Effective mass along ∇z from the ground state's density, in a tetragonal lattice with space group P4₂/nnm

In the infinite continuum, H = −∇² + (∇²√ρ)/√ρ has ground state √ρ, where

ρ = 1 − 0.3 C₁ − 0.9 C₂
C₁ = sin x sin z − sin y sin z
C₂ = cos x cos y cos z

The coordinates are the phases of the reciprocal basis vectors, in which ∇² = ∂x² + ∂y² + 1.5∂z². For small k along ∇z the lowest band is φ|k|². Bound φ = m/m*, which is also a mean-field condensate's superfluid fraction at this density.

Bounds are rounded outwards (lower ones down, upper ones up). Percentages come from the printed numbers.

For periodic u, the state √ρ exp(iκ(z + u)) has energy κ²J, where J = ⟨ρ|∇(z + u)|²⟩ is a mean over the cell. The best u is exact to order κ², so φ = min J/1.5. Subdividing the cell proves 0.09 ≤ ρ ≤ 1.91, so φ ≥ 0.09. By Cauchy–Schwarz, any conserved current also gives a lower bound. A uniform one gives φ ≥ 1/⟨1/ρ⟩ ≥ 0.80, and straight streamlines (Leggett) the mean of each line's harmonic mean, φ ≥ 0.82. At fixed z, ρ averages to 1, so no u(z) improves on φ ≤ 1.

Any u has a residual r = ∇·ρ∇(z + u), and correcting it would lower J by exactly ⟨r (−∇·ρ∇)⁻¹ r⟩. Replacing ρ there by its extremes puts the minimum between J − R/0.09 and J − R/1.91, where R = ⟨r (−∇²)⁻¹ r⟩. These eight waves are needed, with −∇²f = tf:

wave | t | mean square
f₁ = sin x cos z − sin y cos z | 2.5 | 1/2
f₂ = cos x cos y sin z | 3.5 | 1/8
f₃ = sin 2x cos y − cos x sin 2y | 5 | 1/2
f₄ = sin 2z | 6 | 1/2
f₅ = sin x sin y sin 2z | 8 | 1/8
f₆ = cos 2x sin 2z + cos 2y sin 2z | 10 | 1/2
f₇ = sin 2x cos y cos 2z − cos x sin 2y cos 2z | 11 | 1/4
f₈ = cos 2x cos 2y sin 2z | 14 | 1/8

∇z·∇C₁ = 1.5 f₁ and ∇z·∇C₂ = −1.5 f₂. So u = 0 has r = −0.45 f₁ + 1.35 f₂ and R = 0.45²×(1/2)/2.5 + 1.35²×(1/8)/3.5 ≈ 0.1056, giving 0.217 ≤ φ ≤ 0.964, which gains nothing from below. Next vary u in f₁ and f₂.

−∇·(C₁∇f₁) = (3/2) f₄ − 4 f₅ − (5/4) f₆
−∇·(C₂∇f₁) = (1/2) f₃ + (5/4) f₇
−∇·(C₁∇f₂) = (3/4) f₃ − (3/2) f₇
−∇·(C₂∇f₂) = (3/8) f₄ + (5/8) f₆ + (7/8) f₈

With coefficients c₁ and c₂, J = 1.5 + 0.45 c₁ − 0.3375 c₂ + 1.25 c₁² + 0.4375 c₂². Near its minimum, u = −0.18 f₁ + 0.39 f₂ has J ≈ 1.3944 and
r = −0.015 f₂ + 0.00675 f₃ + 0.050625 f₄ + 0.216 f₅ + 0.286875 f₆ − 0.378 f₇ + 0.307125 f₈.
Then R ≈ 0.00916 (its largest parts being 45% from f₆, 35% from f₇ and 9.2% from f₈), so 0.861 ≤ φ ≤ 0.927. The best u has the symmetry of ∇z·∇ρ, and all such waves up to a cutoff give:

symmetrized waves in u | J/1.5 ≤ | φ ≥ | φ ≤ | width/(1 − φ) | time
2 with t ≤ 3.5 | 0.930 | 0.862 | 0.927 | 83% | 0.9 ms
5 with t ≤ 6.5 | 0.930 | 0.863 | 0.927 | 82% | 0.7 ms
11 with t ≤ 11.5 | 0.924 | 0.908 | 0.923 | 19% | 5 ms
25 with t ≤ 22 | 0.9226 | 0.9159 | 0.9223 | 8.2% | 1 ms
58 with t ≤ 38.5 | 0.92182 | 0.92080 | 0.92177 | 1.2% | 2 ms
128 with t ≤ 65.5 | 0.92168 | 0.92154 | 0.92167 | 0.17% | 7 ms
282 with t ≤ 113.5 | 0.921654 | 0.921638 | 0.921653 | 0.019% | 15 ms
621 with t ≤ 194.5 | 0.9216508 | 0.9216497 | 0.9216508 | 0.0014% | 68 ms

So 1.0850096 ≤ m*/m ≤ 1.0850110. Second order in ρ − 1 gives 1 − 0.1056/1.5, which is provably too high, by about 10% of 1 − φ. Along ∇x, φ lies in [0.9582, 0.9584], so that direction is lighter.

Changing the modulation gives:

ρ | second order | certified φ
1 − 0.15 C₁ − 0.45 C₂ | 0.9824 | [0.9820, 0.9821]
1 − 0.9 C₂ | 0.9566 | [0.9524, 0.9525]
1 − 0.3 C₁ | 0.9730 | [0.9718, 0.9719]